Choosing moments to bound the energy of a C₁₁H₁₁ radical with one square in the Hubbard model

The molecule is C₁₁H₁₁, with the SMILES [CH2]C(=C)C1=C(C=CC=C)C=C1. Its 11 carbons, numbered in that order, have one π orbital each, and the 11 bonds are 1–2–3, 4–5–6–7–8–9, 10–11, 2–4, 4–11 and 5–10. The Hamiltonian is H = −t Σ hᵢⱼ + U Σ nᵢ↑nᵢ↓, where hᵢⱼ = Σσ (c†ᵢσ cⱼσ + h.c.) hops along a bond. Here t = 1 and U = 6, so energies are in units of t.

E₀ is the lowest energy of this finite lattice model with 11 π electrons. Which of 10 families of constraints raise a lower bound on it most cheaply?

Bounds are rounded outwards (lower ones down, upper ones up). Unless stated otherwise, gaps and percentages come from the printed numbers.

The Hückel levels are ±2.3514, ±1.6830, ±1.4142, ±0.7991 and 0 (three times), so 11 free electrons leave an open shell, with three in the three orbitals at 0, at a total of −12.50. With the interaction, the best determinant found gives E₀ ≤ −3.505, and a Lanczos vector of spin 1/2 over 213,444 determinants gives E₀ ≤ −4.433. Their difference, 0.928, serves as the correlation energy.

A ground state chosen with total Sᶻ = ½ makes the matrix ⟨A†B⟩ positive semidefinite for A, B in any list of operators, and has ⟨A†(Σnᵢ − 11)⟩ = ⟨A†(Sᶻ − ½)⟩ = 0, so the least ⟨H⟩ under these conditions is a lower bound. The first list has 1, cᵢσ, nᵢ, nᵢ↑nᵢ↓, cᵢ↑cᵢ↓, the spins Sᵢ and their adjoints. Averaging over particle–hole conjugation and the symmetry (1↔3) leaves 387 unknown moments, and the bound is −12.496, which up to rounding is no better than dropping the interaction. No state has the optimal moments found. They make atom 2 empty, single and double with probabilities p₀ = 0.000, p₁ = 1.000 and p₂ = 0.000, for which Cauchy–Schwarz limits √(⟨h₁₂⟩² + ⟨h₂₃⟩² + ⟨h₂₄⟩²) to √(8p₁)(√p₀ + √p₂) = 0.00, yet they have √(1.239² + 1.239² + 0.903²) = 1.97.

At atom 2 the equations of motion are
  [c₂↑, H] = −c₁↑ − c₃↑ − c₄↑ + 6n₂↓c₂↑,
  [n₂↓c₂↑, H] = 6n₂↓c₂↑ − (n₂↓c₁↑ − S⁻₂c₁↓ + c†₁↓c₂↑c₂↓) − (n₂↓c₃↑ − S⁻₂c₃↓ + c†₃↓c₂↑c₂↓) − (n₂↓c₄↑ − S⁻₂c₄↓ + c†₄↓c₂↑c₂↓).
They suggest some of these 10 candidates, each taken together with adjoints, spin-rotated images and i ↔ j:
- Hubbard operators: nᵢ↓cᵢ↑ on the 11 atoms
- spin-flip hops: c†ᵢ↑cⱼ↓ on the 11 bonds
- singlet pairs: cᵢ↑cⱼ↓ − cᵢ↓cⱼ↑ on the 11 bonds
- spin-dressed electrons: Sᶻᵢcⱼ↑ + S⁻ᵢcⱼ↓ on the 11 bonds
- charge-dressed electrons: nᵢcⱼ↑ on the 11 bonds
- assisted hops: Σσ (nᵢ,−σ − ½)c†ᵢσ cⱼσ on the 11 bonds
- distant pair dressings: c†ₖ↓cᵢ↑cᵢ↓ on the 12 pairs i, k two bonds apart
- two-site density matrices: ρ ⪰ 0 on the 11 bonds
- three-site density matrices: ρ ⪰ 0 on the 14 connected triples
- stationarity conditions: ⟨[H, A†B]⟩ = 0, true of any eigenstate, for A and B of the form cᵢ↑ or nᵢ↓cᵢ↑

Each round tries every candidate left. The table gives the share of the remaining gap that it closes, and in brackets the moments that it adds. Of those that close at least 2% and a third of the round's largest share, the best per added moment is kept. A row ends when its family is kept. We stop after six rounds. Figures for sets whose bounds aren't printed use unrounded values.

candidate | round 1 | round 2 | round 3 | round 4 | round 5 | round 6
Hubbard operators | 87% (137) | 76% (107) | 60% (107)
spin-flip hops | 0.5% (352) | 25% (332) | 46% (332) | 7% (332) | 18% (294)
singlet pairs | 61% (46) | 40% (46)
spin-dressed electrons | 0% (388) | 37% (358) | 52% (358) | 59% (520)
charge-dressed electrons | 70% (361) | 46% (331) | 14% (331) | 15% (493) | 3% (756) | 5% (731)
assisted hops | 56% (533) | 41% (503) | 11% (503) | <0.1% (503) | 0.3% (490) | 3% (791)
distant pair dressings | 1% (369) | 9% (369) | 0% (369) | 2% (519) | 1% (888) | 3% (888)
two-site density matrices | 45% (30)
three-site density matrices | 82% (1147) | 67% (1117) | 66% (1104) | 49% (1072) | 52% (908) | 41% (857)
stationarity conditions | 0% (181) | 1% (171) | 0.2% (171) | 1% (129) | 1% (129) | 3% (116)

round | added | moments | largest block | seconds for the kept set | E₀ ≥ | gap/correlation energy
1 | two-site density matrices | 417 | 20 | 0.5 | −8.884 | 480%
2 | singlet pairs | 463 | 20 | 0.6 | −7.119 | 289%
3 | Hubbard operators | 570 | 20 | 0.5 | −5.513 | 116%
4 | spin-dressed electrons | 1090 | 40 | 1.4 | −4.873 | 47%
5 | spin-flip hops | 1384 | 40 | 2.0 | −4.794 | 39%
6 | three-site density matrices | 2241 | 40 | 8.7 | −4.647 | 23%

The spin-dressed electrons work together with the two-site density matrices: they raise the bound by under 0.001 in round 1, but by 1.641 in round 2. Once the singlet pairs are in, the gain from charge-dressed electrons falls from 2.069 to 0.370. Leaving one family out of the final set multiplies its gap by 1.00 (two-site density matrices), 1.04 (singlet pairs), 1.51 (Hubbard operators), 2.5 (spin-dressed electrons), 1.00 (spin-flip hops) and 1.69 (three-site density matrices).

Here are some uncertified moments of the optima found, beside the symmetry-averaged trial state's. Some spin correlations are left out.

moment | round 1 | round 2 | round 6 | trial state
⟨n₁↑n₁↓⟩ | 0.043 | 0.045 | 0.031 | 0.032
⟨n₂↑n₂↓⟩ | 0.044 | 0.083 | 0.077 | 0.075
⟨n₄↑n₄↓⟩ | 0.041 | 0.074 | 0.068 | 0.064
⟨n₅↑n₅↓⟩ | 0.049 | 0.076 | 0.069 | 0.066
⟨n₆↑n₆↓⟩ | 0.055 | 0.076 | 0.060 | 0.059
⟨h₁₂⟩ | 1.044 | 0.914 | 0.752 | 0.784
⟨h₂₄⟩ | 1.060 | 1.090 | 0.688 | 0.549
⟨h₄₅⟩ | 1.031 | 1.014 | 0.629 | 0.616
⟨h₄,₁₁⟩ | 0.997 | 0.993 | 0.691 | 0.667
⟨h₅₆⟩ | 1.175 | 1.134 | 0.747 | 0.625
⟨S₁·S₂⟩ | – | – | −0.358 | −0.391
⟨S₂·S₄⟩ | – | – | −0.276 | −0.190
⟨S₄·S₅⟩ | – | – | −0.327 | −0.329
⟨S₄·S₁₁⟩ | – | – | −0.383 | −0.378

The mean occupations per one-electron orbital, each rounded on its own, are:

level | round 1 | round 2 | round 6 | trial state
−2.3514 | 1.963 | 1.958 | 1.740 | 1.726
−1.6830 | 1.977 | 1.898 | 1.663 | 1.639
−1.4142 | 1.967 | 1.889 | 1.616 | 1.584
−0.7991 | 1.958 | 1.842 | 1.494 | 1.440
0.0000 | 1.000 | 1.000 | 1.000 | 1.000
0.7991 | 0.042 | 0.158 | 0.506 | 0.560
1.4142 | 0.033 | 0.111 | 0.384 | 0.416
1.6830 | 0.023 | 0.102 | 0.337 | 0.361
2.3514 | 0.037 | 0.042 | 0.260 | 0.274

With the multipliers checked in interval arithmetic, the families kept give −4.647 ≤ E₀ ≤ −4.433. For other values of U, here is the bracket with the first list and Hubbard operators, and the share of it that one more family closes.

U | 1 | 2 | 4 | 8 | 16
E₀ ≤ | −10.271 | −8.458 | −5.935 | −3.497 | −1.851
E₀ ≥ | −10.659 | −9.159 | −6.969 | −4.510 | −2.532
spin-flip hops | 0% | 0% | 0% | 0% | 0%
singlet pairs | 0% | 0% | 0% | 0% | 0%
spin-dressed electrons | 66% | 63% | 59% | 59% | 61%
charge-dressed electrons | 8% | 10% | 13% | 14% | 13%
assisted hops | 0% | 0% | 0% | 0% | 0%
distant pair dressings | 15% | 9% | 4% | 1% | 0.1%
two-site density matrices | <0.1% | 0% | <0.1% | 0.1% | 0.3%
three-site density matrices | 24% | 27% | 32% | 39% | 45%
stationarity conditions | <0.1% | 0.1% | 0.3% | 1% | 1%